A spin glass with local fields on the Cairo pentagonal lattice, repeating every 24 sites

The infinite Cairo pentagonal lattice has sites (0,0), (4,4) of type A and (1,−3), (−3,−1), (3,1), (−1,3) of type B, repeated with periods (8,0) and (0,8), with metric R² = x² + y². Spins σ = ±1 have H = −Σ J σσ′ − Σ η σ, with bonds on the pairs at R² = 8 and those at 10. The couplings have periods (16,0) and (0,16). A cell's sites are a (1,−3), b (9,−3), c (−3,−1), d (5,−1), e (0,0), f (8,0), g (3,1), h (11,1), i (−1,3), j (7,3), k (4,4), l (12,4), m (1,5), n (9,5), o (−3,7), p (5,7), q (0,8), r (8,8), s (3,9), t (11,9), u (−1,11), v (7,11), w (4,12), x (12,12). Two letters name a bond, which may cross into the next cell. Unless listed, J = 1 and η = 0.

Sample 1: J = −1 on aw, bv, eg, qu, rv; η = −1 on a; η = 1 on m, o, v; η = −2 on b; η = 2 on q, r.
Sample 2: J = −1 on bx, ce, ch, fj, rt; η = −1 on l, m, p; η = 1 on i; η = −2 on s, v, w; η = 2 on f.
Sample 3: J = −1 on ln, oq, qu, tx; η = −1 on a; η = 1 on l, p; η = −2 on b, w; η = 2 on r, v, x.
Sample 4: J = −1 on kp, oq, vw; η = 1 on p; η = −2 on a, c, d, k; η = 2 on e, m, s, v, x.

Bound each sample's ground-state energy per cell, E₀, over all configurations of the infinite lattice.

Per cell, E = −S + 2W, where S is the sum of the strengths |J| and |η|, and W is that sum over the broken (positive) terms. A loop with a negative product of J, or a path [a…b] with a negative product of J and its two end fields, must break one of these terms. If such loops and paths are weighted so that those through each term add to at most its strength, their total weight is at most W. Those tried here repeat no letter, paths have at most 6 terms, and loops must close in the infinite lattice.

Sample 1 has S = 50. Its shortest candidate has 3 terms ([rv]), and the best weights give W ≥ 1. Breaking rv in every cell would pay for it, but gives bfdwv no break. Allowing up to 4, 5, 6, 8 terms (2, 11, 31, 49 candidates) gives 1, 4, 4, 5.
The certificate puts weight 1 on [rv], egkmi, oquxt, [bfjnr], bvwdfhcx. So E₀ ≥ −50 + 2·5 = −40.
Setting σ = −1 only on a, b, c, e, u, x breaks bf, ch, ei, rv, tx, so W = 5 and E₀ = −40. The shortest loops and paths proved 20% of W. A ground state can break terms with spare strength only at zero density, and here these are ae, au, aw, ce, dg, hl, il, jk, kp, ln, lo, mq, pr, ps, qs, rt, sw, a, b, m, o, q.

Sample 2 has S = 52. Its shortest candidates have 3 terms ([il], [im]), and the best weights give W ≥ 1. Breaking i in every cell (a single letter is a field) would pay for these, but gives [fbv] no break. Allowing up to 4, 5 terms (5, 15 candidates) gives 3, 6.
The certificate puts weight 1 on [im], [fbv], [fhl], aecxu, dfjkg, lnrto. So E₀ ≥ −52 + 2·6 = −40.
Setting σ = +1 only on b, c, f breaks bv, cx, df, fh, rt, i, so W = 6 and E₀ = −40. The shortest loops and paths proved 17% of W. Strength is spare on aw, bx, ch, dw, eg, ei, il, jn, km, kp, mq, oq, pr, ps, qs, qu, rv, sw, tx, vw, p, s, v, w.

Sample 3 has S = 53. Its shortest candidates have 3 terms ([bv], [bx], [vw]), and the best weights give W ≥ 3. Breaking bv, bx, vw in every cell would pay for these, but gives [aux] no break. Allowing up to 4, 5, 6 terms (10, 31, 56 candidates) gives 6, 8, 9.
The certificate puts weight 1 on [bv], [vw], [rtx], auqsw, iloqm; 1/2 on [bx], [lnr], fhlnj, [aecx], [aegkp], [bfjnr], [lhfdw], [pkgdw]. So E₀ ≥ −53 + 2·9 = −35.
Setting σ = +1 on the whole cell breaks ln, oq, qu, tx, a, b, w, so W = 9 and E₀ = −35. The shortest loops and paths proved 33% of W. Strength is spare on bf, bx, ce, ch, cx, df, dg, eg, ei, jk, km, ot, pr, ps, rv, ux.

Sample 4 has S = 59. Its shortest candidates have 3 terms ([ae], [ce], [cx], [km]), and the best weights give W ≥ 4. Breaking ae, ce, cx, km in every cell would pay for these, but gives [aux] no break. Allowing up to 4, 5, 6 terms (11, 35, 83 candidates) gives 6, 19/2, 10.
The certificate puts weight 1 on [cx], [ce], [km], [dge], jkprn, [aeim]; 1/2 on [aux], [dws], [swv], bfdwv, oquxt, [auqs], [dfbv], [sqotx]. So E₀ ≥ −59 + 2·10 = −39.
Setting σ = +1 only on b, m, p, q, r, s, t, u, v, x breaks au, bf, cx, im, km, nr, ot, sw, e, so W = 10 and E₀ = −39. The shortest loops and paths proved 40% of W. Strength is spare on aw, bx, ch, fh, fj, gk, hl, il, ln, lo, mq, ps, rt, rv, k, p, v.

All this took 0.3 s, with the cell's loops and paths already listed.